Moment hierarchy for a compass–Γ-type model on the doubled body-centred cubic lattice, K = (−1, −1), Γ = 0.5

Spins 1/2 with Pauli matrices σ = (X, Y, Z) sit on the infinite doubled body-centred cubic lattice (two copies, or layers, joined site by site). Its 3D cell has two sites (A1, A2), and A1(1,0,0) is A1 shifted by (1,0,0) cells. Each cell's nine bonds form two symmetry classes:
class 1, K₁ = −1: x-bonds A1–A1(1,0,0), A1–A1(0,1,0), A1–A1(0,0,1), A1–A1(1,1,1); y-bonds A2–A2(1,0,0), A2–A2(0,1,0), A2–A2(0,0,1), A2–A2(1,1,1) (in a layer, making separate nets)
class 2, K₂ = −1: z-bond A1–A2 (rungs, making dimers)
H = Σ K σᵞᵢσᵞⱼ + Γ Σ (σᵅᵢσᵝⱼ + σᵝᵢσᵅⱼ) counts each bond once, with Γ = 0.5. Here γ is the bond's own axis, and α and β are the other two. Bound the ground-state energy per site, e.

Bounds and proved ranges are rounded outwards (lower ends down, upper ends up). Gaps and percentages come from the printed numbers.

Let k₁, k₂ be the means of ⟨σᵞσᵞ⟩ over each class and g₁, g₂ those of ⟨σᵅσᵝ + σᵝσᵅ⟩ over each class. Then e = −4k₁ − 0.5 k₂ + 2g₁ + 0.25 g₂. A symmetry that permutes the bonds' axes permutes X, Y and Z with them, by a rotation that includes time reversal if the permutation is odd. One bond is diagonal in Bell states, with levels 1, 1, −2, 0. Term by term, e ≥ −(9/2) × 2 = −9.0000.

Any state bounds e from above. These repeat a unit along the given cell vectors, perhaps with commuting or disjoint gates on top, so that interval arithmetic can evaluate them on the infinite lattice.
optimized unit | repeated by | e ≤
two unentangled spins | (1,0,0) (0,1,0) (0,0,1) | −4.25 + 10⁻⁶
two spins with 9 commuting gates exp(−iθSᶻSᶻ), one a bond, in local axes | (1,0,0) (0,1,0) (0,0,1) | −4.4149
one 16-site cluster | (2,0,0) (1,2,0) (1,1,2) | −4.3389
one 16-site cluster joined by four 4-site gates | (2,0,0) (1,2,0) (1,1,2) | −4.3729

The matrix ⟨P†Q⟩ over any list of operators is positive semidefinite in every state. A ground state averaged over symmetries keeps its energy, so entries can be equated under translations and 96 point operations, and many vanish or coincide by spin symmetries and time reversal. Optimizing over the remaining entries, or moments, is a semidefinite program, whose dual certificate is verified in interval arithmetic. The list is centred on A1, with 1 included, and reach is the sum of an operator's sites' distances from the centre, in bonds. For example, with A1, A1(1,0,0), A2, A1(−1,0,0) as sites 0 to 3, the matrix's real part includes
P \ Q | X₀ | X₁ | X₃ | iZ₀Z₁ | iZ₀Z₃
X₀ | 1 | k₁ | k₁ | (1/2)g₁ | (1/2)g₁
X₁ | k₁ | 1 | ⟨X₁X₃⟩ | (1/2)g₁ | 0
X₃ | k₁ | ⟨X₁X₃⟩ | 1 | 0 | (1/2)g₁
iZ₀Z₁ | (1/2)g₁ | (1/2)g₁ | 0 | 1 | ⟨Z₁Z₃⟩
iZ₀Z₃ | (1/2)g₁ | 0 | (1/2)g₁ | ⟨Z₁Z₃⟩ | 1

rung | operators added (how many) | moments | e ≥ | relative gap to −4.4149 | uncertified k₁, k₂, g₁, g₂ | seconds
1 | X, Y, Z to reach 1 (30); H's own bond strings to reach 1 (27) | 16 | −4.6338 | 5.0% | 0.89, 0.22, −0.36, −1.04 | <0.1
2 | X, Y, Z to reach 2 (132) | 55 | −4.6338 | 5.0% | 0.89, 0.22, −0.36, −1.04 | 0.1
3 | other Pauli strings on bonds to reach 1 (54) | 55 | −4.4498 | 0.79% | 0.95, 0.11, −0.17, −1.04 | 0.2
4 | products of spins two steps apart to reach 2 (630) | 995 | −4.4349 | 0.45% | 0.95, 0.10, −0.15, −1.05 | 4
5 | three-spin products to reach 2 (972) | 995 | −4.4272 | 0.28% | 0.96, 0.10, −0.15, −1.05 | 7
Three-spin products live on connected triples.

Starting from rung 4's −4.4349, each group of operators is either dropped or extended by one shell, and the extensions' gains were used to choose rung 5:
operators | e ≥ if dropped | next reach (how many) | moments | e ≥ if extended
X, Y, Z | −4.4404 | 3 (378) | 1067 | −4.4304
H's own bond strings | −4.4398 | 3 (243) | 2125 | −4.4328
other Pauli strings on bonds | −4.4399 | 3 (486) | 2443 | −4.4309
products of spins two steps apart | −4.4498 | not run | – | –
three-spin products | absent | 2 (972) | 995 | −4.4272
Dropping products of spins two steps apart costs most, 0.0149 or 75% of that rung's gap. Of the extensions that were run, that of three-spin products gains most, 0.0077 or 39% of that rung's gap. Adding other Pauli strings on bonds gained 0.184 at first, but only 0.005 of that is lost by dropping them now.

Rung 5 raises the −9.0000 found by hand to −4.4272, with a separate certificate that isn't printed. So −4.4272 ≤ e ≤ −4.4149, which is 0.1649 to 0.1772 below the unentangled state's −4.25. Minimizing and maximizing a mean under rung 4 and e ≤ −4.4149 bounds it too.
symmetry-averaged mean | rung 5, uncertified | best trial state | proved range
k₁ | 0.955 | 0.963 | 0.917 to 0.980
k₂ | 0.099 | 0.090 | 0.026 to 0.180
g₁ | −0.147 | −0.128 | not run
g₂ | −1.053 | −1.057 | −1.138 to −0.938

At other values of Γ, rung 4 and a state with commuting gates, its repeating unit and angles chosen afresh for each row, give these bounds, beside the rung's uncertified means:
Γ | e ≥ | e ≤ | relative gap | k₁ | k₂ | g₁ | g₂
−0.1 | −4.0763 | −4.0745 | 0.044% | 0.99 | 0.07 | 0.03 | 1.07
0.1 | −4.0763 | −4.0745 | 0.044% | 0.99 | 0.07 | −0.03 | −1.07
0.3 | −4.2317 | −4.2250 | 0.16% | 0.98 | 0.09 | −0.09 | −1.07
0.7 | −4.6882 | −4.6387 | 1.1% | 0.91 | 0.12 | −0.22 | −1.02
0.9 | −4.9983 | −4.8912 | 2.2% | 0.85 | 0.13 | −0.31 | −0.96
1.3 | −6.1356 | −5.8568 | 4.8% | 0.21 | −0.24 | −0.97 | −0.58